Bounds on ground-state correlations in the Hubbard model on the square lattice with flux π at n = 1

Spin-½ electrons move on an infinite two-dimensional lattice with sites A and B in each cell. Each cell's bonds, with the far end's cell offset in brackets, are of two types:
  α: A–B, B–A(1,0), with t = 1
  β: A–A(0,1), with t = 1; B–B(0,1), with t = −1
Each site has four bonds.

  H = −Σ_bonds t T_ij + Σ_sites (U/2) q_i²,

with T_ij = Σ_σ (c†_iσ c_jσ + h.c.) and q_i = n_i − 1. Here U = 1. There is n = 1 electron per site, and e is the ground-state energy per site. What can be proved about ⟨q(A00)²⟩ and ⟨S(A00)·S(A01)⟩, with S_i the spin at i, and about other local means, in any ground state averaged over the translations and point symmetries of H? Sites are named by position, so B10 is site B of cell (1,0).

Bounds and proved ranges are rounded outwards (lower ends down, upper ends up). Percentages and ratios come from the printed numbers.

Averaging also over spin rotations and the particle–hole symmetry changes none of the means bounded here. The state's expectation values (moments) have the given density, and obey four more kinds of constraint. Minimizing and maximizing a mean over all symmetric moments that do so is a semidefinite program, whose dual certifies the range. Symmetries may change signs of c, so within a type a hopping on a bond of opposite t counts with a minus sign.

Positivity: ⟨O†O⟩ ≥ 0 for every O on one bond, and for all linear combinations of the following. Operators are taken from windows: those of radius 0 to 3, counted in bonds, around the sites A00 A01 hold 2, 8, 18 and 32 sites. The largest supplies c_i; b_i. That of radius 1 supplies S_i; {n_i, n_i²}; c_i c_i; c†_i c_j; c_i c_j; q_i c_j; S_i c_j; c†_i c_j c_j; S_i S_j; S_i c_l. Here a pair i, j is a bond; l is two bonds from i; b_iσ = (2n_i,−σ − 1)c_iσ. Adjoints and all spin components are included. Positivity is also imposed for all O on the sites A00 B00 A01 B01. These involve 777 moments and give e ≥ −1.6945.

Energy: a ground state lies below every trial state. Uncorrelated sites, filled at random so as to minimize just the on-site terms, have energy 0. A Hartree–Fock state with no appreciable local spins and about equal densities on all sites gives e ≤ −1.6660. Separate strips holding 7/8 of the bonds, in matrix-product states of bond dimension 50, give e ≤ −1.4732. So the moments' energy is held below −1.6660.

Stationarity: ⟨[H, O]⟩ = 0 for every number-conserving O. A search among O of low degree gave 18 independent equations with no new moments, raising the bound to −1.6940. Examples follow. We write P_ij = c†_i↑ c†_i↓ c_j↓ c_j↑ + h.c., X_ij = Σ_σ (c†_iσ c_jσ + h.c.)(n_i,−σ − ½), Y_ij = Σ_σ (c†_iσ c_jσ + h.c.)(n_i,−σ − n_j,−σ)², S_ij = ½ c†_i σ c_j + h.c. (σ being the Pauli matrices) and R_kij = c†_k↑ c†_k↓ (c_i↓ c_j↑ + c_j↓ c_i↑) + h.c.
O = Σ_σ (n_i,−σ − ½) c†_iσ c_jσ − h.c., with i = B00, j = A00, gives after merging equivalent terms
  −1 + 2⟨q(A00)²⟩ − ⟨q(A00) q(B00)⟩ + 4⟨S(A00)·S(B00)⟩ + 2⟨P(A00,B00)⟩ + 0.5⟨Y(A00,B00)⟩ − 2⟨X(A00,B01)⟩ + ⟨X(A00,A10)⟩ + ⟨q(B00) T(A00,B01)⟩ − 4⟨S(B00)·S(A00,B01)⟩ − 2⟨R(B00,A00,B01)⟩ − 0.5⟨q(B00) T(A00,A10)⟩ + 2⟨S(B00)·S(A00,A10)⟩ + ⟨R(B00,A00,A10)⟩ = 0.
Without stationarity, the moments found at the lowest and highest ⟨q(A00)²⟩ make it −0.50 and 0.48.
O = Σ_σ (n_i,−σ − ½) c†_iσ c_jσ − h.c., with i = A02, j = A01, gives after merging equivalent terms
  −1 + 2⟨q(A01)²⟩ − ⟨q(A01) q(A02)⟩ + 4⟨S(A01)·S(A02)⟩ + 2⟨P(A01,A02)⟩ + 0.5⟨Y(A01,A02)⟩ + 2⟨X(A01,B02)⟩ + ⟨X(A00,A02)⟩ − ⟨q(A02) T(A01,B02)⟩ + 4⟨S(A02)·S(A01,B02)⟩ + 2⟨R(A02,A01,B02)⟩ − 0.5⟨q(A02) T(A01,A03)⟩ + 2⟨S(A02)·S(A01,A03)⟩ + ⟨R(A02,A01,A03)⟩ = 0.
Without stationarity, the moments found at the lowest and highest ⟨q(A00)²⟩ make it −0.48 and 0.47.

Stability: the state is a ground state of H − μN for some chemical potential μ, so ⟨O†[H − μN, O]⟩ ≥ 0. This is imposed for linear combinations of one-site operators from the window of radius 1. Particle–hole symmetry allows μ = 0, so they may add or remove particles. For Hermitian O it is the sum rule ⟨[O, [H, O]]⟩ ≥ 0:
  O = q(A00) gives 2⟨T(A00,B00)⟩ + 2⟨T(A00,A01)⟩ ≥ 0.

The table has the proved ranges as constraints are added, and then as some are weakened again.
constraints | ⟨q(A00)²⟩ | ⟨S(A00)·S(A01)⟩ | seconds
single bonds and energy | 0.046 to 0.924 | −0.715 to 0.192 | <0.1
positivity and energy | 0.375 to 0.526 | −0.166 to −0.043 | 7
+ stationarity | 0.430 to 0.485 | −0.146 to −0.058 | 6
+ stability | 0.430 to 0.485 | −0.146 to −0.058 | 6
no energy ceiling | 0.400 to 0.497 | −0.181 to −0.029 | 7
no energy ceiling and no stability | 0.000 to 1.000 | −0.385 to 0.250 | 5
For ⟨q(A00)²⟩, stationarity narrows the range by 64%. With no ceiling it is 1.8 times as wide, and there stability cuts 90% of the range. For ⟨S(A00)·S(A01)⟩, stationarity narrows the range by 28%. With no ceiling it is 1.7 times as wide, and there stability cuts 76% of the range.

With all constraints, the proved ranges are these, beside uncertified values.
mean | bonds apart | proved range | best trial state
⟨q(A00)²⟩ | 0 | 0.430 to 0.485 | 0.500
⟨T(A00,A01)⟩ | 1 | 0.904 to 0.991 | 0.958
⟨T(A00,B00)⟩ | 1 | 0.903 to 0.990 | 0.958
⟨S(A00)·S(A01)⟩ | 1 | −0.146 to −0.058 | −0.086
⟨S(A00)·S(B00)⟩ | 1 | −0.154 to −0.051 | −0.086
⟨S(B00)·S(B10)⟩ | 2 | −0.088 to 0.067 | 0.000
⟨S(A00)·S(A02)⟩ | 2 | −0.080 to 0.063 | 0.000
⟨S(A00)·S(B01)⟩ | 2 | −0.054 to 0.047 | 0.000
⟨q(A00) q(A01)⟩ | 1 | −0.183 to −0.025 | −0.115
⟨q(A00) q(B00)⟩ | 1 | −0.196 to −0.011 | −0.115
⟨q(A00) q(B01)⟩ | 2 | −0.133 to 0.129 | 0.000
⟨q(B00) q(B10)⟩ | 2 | −0.296 to 0.290 | 0.000
⟨q(A00) q(A02)⟩ | 2 | −0.154 to 0.151 | 0.000
⟨P(A00,B00)⟩ | 1 | 0.033 to 0.170 | 0.115
⟨P(A00,A01)⟩ | 1 | 0.042 to 0.160 | 0.115

The sign of the spin correlation is antiferromagnetic for ⟨S(A00)·S(A01)⟩ and ⟨S(A00)·S(B00)⟩, and left open for ⟨S(B00)·S(B10)⟩, ⟨S(A00)·S(A02)⟩ and ⟨S(A00)·S(B01)⟩. The best trial state, which need not be stationary or stable, lies outside the range for ⟨q(A00)²⟩. The energy itself is known to 1.7% of the 1.6660 gained over the uncorrelated sites: −1.6940 ≤ e ≤ −1.6660.